Onsager's bound with moving nuclei: one of charge 6 and mass 1, with six of charge −1

In the 3D continuum and in atomic units, one particle of mass 1 and charge 6 and six of mass 1 and charge −1 interact by Coulomb forces alone. No exchange symmetry is imposed. Bound E, the bottom of the spectrum at zero total momentum.

Final and intermediate bounds are rounded outwards (lower ones down, upper ones up), with their coefficients rounded in the safe direction. Gaps come from the printed bounds.

1. Equal shares. Drop the repulsions, and let each particle split its kinetic energy equally among its attractive pairs. Each of the 6 pairs is a hydrogen atom, ak² − 6/r ≥ −36/(4a), where k is conjugate to r and a = 1/12 + 1/2 = 7/12. So E ≥ −216/(4·(7/12)) = −648/7 ≥ −92.58.

2. Tuned shares. Write the momenta as Q for the positive particle and −Q/6 + vⱼ for the negative ones, where Σ vⱼ = 0. Let S′ = Σ vⱼ². The commutators of rᵢⱼ with −vⱼ and Q are 5/6 and 1 times the canonical one. The kinetic energy is S′/2 + 7Q²/12. Since (5/6)·0.785 + 83/240 = 1, k = −0.785vⱼ + (83/240)Q is conjugate to rᵢⱼ, and Σ k² ≤ 0.61623S′ + 0.71761Q². With a = 0.811, aΣ k² is at most the kinetic energy, term by term, so E ≥ −216/(4·0.811) = −54000/811 ≥ −66.59.

3. Onsager's argument. Split 1/r = w + s with s = δ/(e^(δr) − 1). At wavenumber cδ, w's Fourier transform is proportional to 1/c² − Σ 2n/(n² + c²)², which is positive (Mathieu). So Σ qᵢqⱼw ≥ 0 with i = j included, and w(0) = δ/2. The w terms of all pairs are at least −(36 + 6)δ/4. Of the s terms keep only the attractions, with the last step's a and Hulthén's ak² − 6s ≥ −(6 − aδ)²/(4a):
E ≥ −6(6 − 0.811δ)²/(4·0.811) − 21δ/2 ≥ −66.59 + 15δ/2 − 1.2165δ². At δ = 3.1, E ≥ −55.04.

4. A trial state. Form an atom. In a product of e^(−ζr) about a nucleus, the recoil's cross terms vanish, and the reduced mass is 1/2. Each pair repels by 5ζ/8.
With six particles attached, the energy 6ζ² − 36ζ + 75ζ/8 is −15123/512 at ζ = 71/32.
So E ≤ −15123/512 ≤ −29.53.

Result: −55.04 ≤ E ≤ −29.53. Relative to the trial state's total binding, 29.53, the gaps are 214% (equal shares), 125% (tuned shares) and 86.4% (Onsager).

Second case. One particle of mass 2 and charge 6 and six of mass 1 and charge −1 interact by Coulomb forces alone.

1. Equal shares. Each of the 6 pairs is a hydrogen atom, ak² − 6/r ≥ −36/(4a), where k is conjugate to r and a = 1/24 + 1/2 = 13/24. So E ≥ −216/(4·(13/24)) = −1296/13 ≥ −99.7.

2. Tuned shares. The kinetic energy is S′/2 + Q²/3. Since (5/6)·0.857 + 343/1200 = 1, k = −0.857vⱼ + (343/1200)Q is conjugate to rᵢⱼ, and Σ k² ≤ 0.73445S′ + 0.49021Q². With a = 0.679, aΣ k² is at most the kinetic energy, term by term, so E ≥ −216/(4·0.679) = −54000/679 ≥ −79.6.

3. Onsager's argument. The w terms of all pairs are at least −(36 + 6)δ/4.
E ≥ −6(6 − 0.679δ)²/(4·0.679) − 21δ/2 ≥ −79.6 + 15δ/2 − 1.0185δ². At δ = 3.7, E ≥ −65.8.

4. A trial state. Form an atom. In a product of e^(−ζr) about a nucleus, the recoil's cross terms vanish, and the reduced mass is 2/3. Each pair repels by 5ζ/8.
With six particles attached, the energy 9ζ²/2 − 36ζ + 75ζ/8 is −5041/128 at ζ = 71/24.
So E ≤ −5041/128 ≤ −39.3.

Result: −65.8 ≤ E ≤ −39.3. Relative to the trial state's total binding, 39.3, the gaps are 154% (equal shares), 103% (tuned shares) and 67.4% (Onsager).

Third case. One particle of mass 10 and charge 6 and six of mass 1 and charge −1 interact by Coulomb forces alone.

1. Equal shares. Each of the 6 pairs is a hydrogen atom, ak² − 6/r ≥ −36/(4a), where k is conjugate to r and a = 1/120 + 1/2 = 61/120. So E ≥ −216/(4·(61/120)) = −6480/61 ≥ −106.3.

2. Tuned shares. The kinetic energy is S′/2 + 2Q²/15. Since (5/6)·0.958 + 121/600 = 1, k = −0.958vⱼ + (121/600)Q is conjugate to rᵢⱼ, and Σ k² ≤ 0.91777S′ + 0.24402Q². With a = 0.544, aΣ k² is at most the kinetic energy, term by term, so E ≥ −216/(4·0.544) = −3375/34 ≥ −99.3.

3. Onsager's argument. The w terms of all pairs are at least −(36 + 6)δ/4.
E ≥ −6(6 − 0.544δ)²/(4·0.544) − 21δ/2 ≥ −99.3 + 15δ/2 − 0.816δ². At δ = 4.6, E ≥ −82.1.

4. A trial state. Form an atom. In a product of e^(−ζr) about a nucleus, the recoil's cross terms vanish, and the reduced mass is 10/11. Each pair repels by 5ζ/8.
With six particles attached, the energy 3.3ζ² − 36ζ + 75ζ/8 is −75615/1408 at ζ = 355/88.
So E ≤ −75615/1408 ≤ −53.7.

Result: −82.1 ≤ E ≤ −53.7. Relative to the trial state's total binding, 53.7, the gaps are 98.0% (equal shares), 84.9% (tuned shares) and 52.9% (Onsager).

Fourth case. One particle of mass 50 and charge 6 and six of mass 1 and charge −1 interact by Coulomb forces alone.

1. Equal shares. Each of the 6 pairs is a hydrogen atom, ak² − 6/r ≥ −36/(4a), where k is conjugate to r and a = 1/600 + 1/2 = 301/600. So E ≥ −216/(4·(301/600)) = −32400/301 ≥ −107.7.

2. Tuned shares. The kinetic energy is S′/2 + 7Q²/75. Since (5/6)·0.99 + 0.175 = 1, k = −0.99vⱼ + 0.175Q is conjugate to rᵢⱼ, and Σ k² ≤ 0.9801S′ + 0.18375Q². With a = 0.507, aΣ k² is at most the kinetic energy, term by term, so E ≥ −216/(4·0.507) = −18000/169 ≥ −106.6.

3. Onsager's argument. The w terms of all pairs are at least −(36 + 6)δ/4.
E ≥ −6(6 − 0.507δ)²/(4·0.507) − 21δ/2 ≥ −106.6 + 15δ/2 − 0.7605δ². At δ = 4.9, E ≥ −88.2.

4. A trial state. Form an atom. In a product of e^(−ζr) about a nucleus, the recoil's cross terms vanish, and the reduced mass is 50/51. Each pair repels by 5ζ/8.
With six particles attached, the energy 3.06ζ² − 36ζ + 75ζ/8 is −126025/2176 at ζ = 1775/408.
So E ≤ −126025/2176 ≤ −57.9.

Result: −88.2 ≤ E ≤ −57.9. Relative to the trial state's total binding, 57.9, the gaps are 86.0% (equal shares), 84.1% (tuned shares) and 52.3% (Onsager).